CO₃²⁹⁺ as a regular tetrahedron: a lower bound from the local energy, built term by term

An electron moves around these fixed nuclei, with positions (x, y, z) in bohr:
  1: charge 6 at (0.234, 0, 0.165)
  2: charge 8 at (0.034, 0.2, −0.117)
  3: charge 8 at (0.034, −0.2, −0.117)
  4: charge 8 at (−0.166, 0, 0.165)
E is the ground-state energy. In atomic units, without the constant repulsion between the nuclei, H = −∇²/2 + V, where V is the sum over the nuclei of −(charge)/(distance from the nucleus). Write Δ for ∇².
A variational calculation with many Gaussians gives E ≈ −98.94 (computed). The task is to prove a lower bound without a basis set.

Terms that are alike share a coefficient, and are written as sums:
  Σ_A is over nucleus 1
  Σ_B is over nuclei 2, 3 and 4
  Σ_K is over the pairs (1, 2), (1, 3) and (1, 4), 0.40 apart
  Σ_L is over the pairs (2, 3), (2, 4) and (3, 4), 0.40 apart
  Σ_T is over the triples (1, 2, 3), (1, 2, 4) and (1, 3, 4)
Inside a sum, a, b and d are the electron's distances from the first, second and third nucleus. So |∇a| = 1 and Δa = 2/a, and c = ∇a·∇b is the cosine of the angle between the directions to the two nuclei. Also r² = x² + y² + z².

The local energy of φ = exp(−S) is
  W = Hφ/φ = V + ΔS/2 − |∇S|²/2.
For any state ψ, integration by parts gives ⟨ψ|H − W|ψ⟩ = ∫|∇ψ − ψ∇φ/φ|²/2 ≥ 0, so E ≥ inf W (Barta's inequality). Here S must be finite inside the region. It may have cusps, but no kink across a surface, which would add a delta function to W. W is concave in the coefficients of S, so optimizing them is a convex problem with one constraint for each configuration, and only a few constraints are active. Adding a multiple of f to S changes W at the rate Δf/2 − ∇S·∇f. It can raise the best bound by at most its coefficient times the sum of these rates, weighted by the active constraints' Lagrange multipliers. Limits are for ε → 0⁺. Where W diverges, the constraint is that its leading coefficient is not negative, and the rates are those of that coefficient. The rates use the printed coefficients. Multipliers and optimized values are only computed. The multipliers add up to 1, apart from those where W diverges, and negligible ones are left out. “Proved” means that W ≥ the bound was verified for all configurations by interval arithmetic on boxes, with 1/r as a coordinate far away, and with each pole bounded through its coefficient. Proved bounds are rounded down, and the gaps and their percentages come from the bounds and E as printed.

Start with S = α Σ_A(a) + β Σ_B(a), a product of orbitals on all the nuclei. W's poles at the nuclei must not be negative, so α ≥ 6 and β ≥ 8. But far away all the ∇a are parallel, so |∇S|² tends to at least 900, and the best bound is only −450. S needs each cusp only near its own nucleus.

Each new term comes from a scan of simple ones, with additive constants sized from the variational calculation. Every candidate in turn is added, with all the coefficients roughly optimized, and one is picked by how close its bound comes to the computed E, with a penalty for a long formula. The other candidates shown are sampled afterwards, favouring those that gain, but leaving out any that beat it or nearly tie. Pairs of the candidates shown are tried too, though some may be skipped. A pair is kept only if it looks clearly better than those tried that include the term picked and have no tiny coefficient. The search also tries dropping a term that it added earlier. These tries are reported only when they are adopted.

Round 1. About 140 candidates are tried for a term γf, including these:
  f = Σ_B(ln(0.1 + a²)), Δf = Σ_B(6/(0.1 + a²) − 4a²/(0.1 + a²)²).
  f = Σ_K((a − b)⁴), Δf = Σ_K(8(a − b)³/a − 8(a − b)³/b + 24(1 − c)(a − b)²).
  f = Σ_K(ab/(a + b)), Δf = Σ_K(2a/(b(a + b)) + 2b/(a(a + b)) + 2c/(a + b) − 2a(2 + c)/(a + b)² − 2b(2 + c)/(a + b)² + 4ab(1 + c)/(a + b)³).
  f = Σ_K(1/(a + b)), Δf = Σ_K(−2/(a(a + b)²) − 2/(b(a + b)²) + 4(1 + c)/(a + b)³).
  f = Σ_A(ln(0.1 + a²)), Δf = Σ_A(6/(0.1 + a²) − 4a²/(0.1 + a²)²).
  f = Σ_L(ab/(0.5 + a + b)), Δf = Σ_L(2a/(b(0.5 + a + b)) + 2b/(a(0.5 + a + b)) + 2c/(0.5 + a + b) − 2a(2 + c)/(0.5 + a + b)² − 2b(2 + c)/(0.5 + a + b)² + 4ab(1 + c)/(0.5 + a + b)³).
  f = ln(0.7 Σ_A(exp(−4a)) + Σ_B(exp(−4a))).
With all the coefficients optimized again:
  f | best γ | bound
  Σ_B(ln(0.1 + a²)) | no gain (meaning under about 1% of what is left to gain)
  Σ_K((a − b)⁴) | −27 | −167
  Σ_K(ab/(a + b)) | 10 | −132
  Σ_K(1/(a + b)) | −0.11 | −346
  Σ_A(ln(0.1 + a²)) | no gain
  Σ_L(ab/(0.5 + a + b)) | 15 | −143
  ln(0.7 Σ_A(exp(−4a)) + Σ_B(exp(−4a))) | −3.5 | −103
Keep ln(0.7 Σ_A(exp(−4a)) + Σ_B(exp(−4a))), so that S = α Σ_A(a) + β Σ_B(a) + γ ln(0.7 Σ_A(exp(−4a)) + Σ_B(exp(−4a))).
With γ = −3.5, β = −0.6 and α = −0.42, E ≥ −102.8 is proved, which leaves a gap of 3.9 to the computed E.
At the optimum, the active constraints are:
  (1) (0.03, 0, 0.02), 0.24 from nuclei 2, 3 and 4: multiplier 0.54
  (2) (−0.194, 0.011, 0.246), 0.086 from nucleus 4: multiplier 0.46

Round 2. About 130 candidates are tried for a term δf, including these:
  f = Σ_K(ab/(0.2 + a + b)), Δf = Σ_K(2a/(b(0.2 + a + b)) + 2b/(a(0.2 + a + b)) + 2c/(0.2 + a + b) − 2a(2 + c)/(0.2 + a + b)² − 2b(2 + c)/(0.2 + a + b)² + 4ab(1 + c)/(0.2 + a + b)³).
  f = Σ_K(ln(a + b)), Δf = Σ_K(2/(a(a + b)) + 2/(b(a + b)) − 2(1 + c)/(a + b)²).
  f = 1/(0.03 + r²), Δf = 8r²/(0.03 + r²)³ − 6/(0.03 + r²)².
  f = Σ_T(abd/(a + b + d)³).
Two more from the sample are left out, because their weighted sums of rates are unreliable.
With all the coefficients optimized again:
  f | rates at (1), (2) | weighted sum | best δ | bound
  Σ_K(ab/(0.2 + a + b)) | 3.2, −6.5 | −1.3 | −0.93 | −101.7
  Σ_K(ln(a + b)) | 44, −43 | 4.0 | 0.048 | −102.7
  1/(0.03 + r²) | −2800, 410 | −1300 | −0.0015 | −101.8
  Σ_T(abd/(a + b + d)³) | −2.5, −0.69 | −1.7 | −1.6 | −100.9
Keep Σ_T(abd/(a + b + d)³), so that S = α Σ_A(a) + β Σ_B(a) + γ ln(0.7 Σ_A(exp(−4a)) + Σ_B(exp(−4a))) + δ Σ_T(abd/(a + b + d)³).
With δ = −1.6, γ = −3.92, β = −0.92 and α = −0.78, E ≥ −100.91 is proved, which leaves a gap of 2.0.

Round 3. About 130 candidates are tried for a term ηf, including these:
  f = Σ_B(a²/(0.5 + a)), Δf = Σ_B(6/(0.5 + a) − 6a/(0.5 + a)² + 2a²/(0.5 + a)³).
  f = Σ_K((a − b)²/(a + b)²), Δf = Σ_K(4(a − b)/(a(a + b)²) − 4(a − b)/(b(a + b)²) + 4(1 − c)/(a + b)² − 4(a − b)²/(a(a + b)³) − 4(a − b)²/(b(a + b)³) + 12(1 + c)(a − b)²/(a + b)⁴).
  f = Σ_L((a − b)²), Δf = Σ_L(12 − 4a/b − 4b/a − 4c).
  f = ln(0.1 Σ_A(exp(−10a)) + Σ_B(exp(−10a))).
  f = ln(2 Σ_A(exp(−10a)) + Σ_B(exp(−10a))).
  f = Σ_T(abd/(a + b + d)²).
With all the coefficients optimized again:
  f | best η | bound
  Σ_B(a²/(0.5 + a)) | no gain
  Σ_K((a − b)²/(a + b)²) | no gain
  Σ_L((a − b)²) | −0.058 | −100.84
  ln(0.1 Σ_A(exp(−10a)) + Σ_B(exp(−10a))) | −0.031 | −100.72
  ln(2 Σ_A(exp(−10a)) + Σ_B(exp(−10a))) | no gain
  Σ_T(abd/(a + b + d)²) | −0.93 | −100.77
Some of their pairs, including the one that looked best, as ηf + ζg:
  f | g | best η, ζ | bound
  Σ_K((a − b)²/(a + b)²) | ln(0.1 Σ_A(exp(−10a)) + Σ_B(exp(−10a))) | −0.060, −0.069 | −100.64
  Σ_K((a − b)²/(a + b)²) | Σ_T(abd/(a + b + d)²) | −0.050, −5.7 | −100.47
  Σ_B(a²/(0.5 + a)) | Σ_K((a − b)²/(a + b)²) | −0.056, 0.0046 | −100.86
  Σ_K((a − b)²/(a + b)²) | Σ_L((a − b)²) | −0.021, −0.23 | −100.81
Keep Σ_K((a − b)²/(a + b)²) and Σ_T(abd/(a + b + d)²), so that S = α Σ_A(a) + β Σ_B(a) + γ ln(0.7 Σ_A(exp(−4a)) + Σ_B(exp(−4a))) + δ Σ_T(abd/(a + b + d)³) + η Σ_K((a − b)²/(a + b)²) + ζ Σ_T(abd/(a + b + d)²).
With ζ = −6, η = −0.06, δ = 0.05, γ = −4.44, β = −0.976 and α = −0.67, E ≥ −100.51 is proved, which leaves a gap of 1.6.

So far, S = −0.67 Σ_A(a) − 0.976 Σ_B(a) − 4.44 ln(0.7 Σ_A(exp(−4a)) + Σ_B(exp(−4a))) + 0.05 Σ_T(abd/(a + b + d)³) − 0.06 Σ_K((a − b)²/(a + b)²) − 6 Σ_T(abd/(a + b + d)²)
gives E ≥ −100.51. The gap is 1.6% of the binding energy, −E.

The search went further. Those steps are left out, as each gained little or was not proved, but they did lead to a better bound. The best one proved is E ≥ −100.41, which leaves a gap of 1.5, and comes from
  S = −0.66 Σ_A(a) − 0.943 Σ_B(a) − 4.44 ln(0.7 Σ_A(exp(−4a)) + Σ_B(exp(−4a))) − 0.06 Σ_K((a − b)²/(a + b)²) − 6 Σ_T(abd/(a + b + d)²) + 0.001 Σ_L(1/(a² + b²)).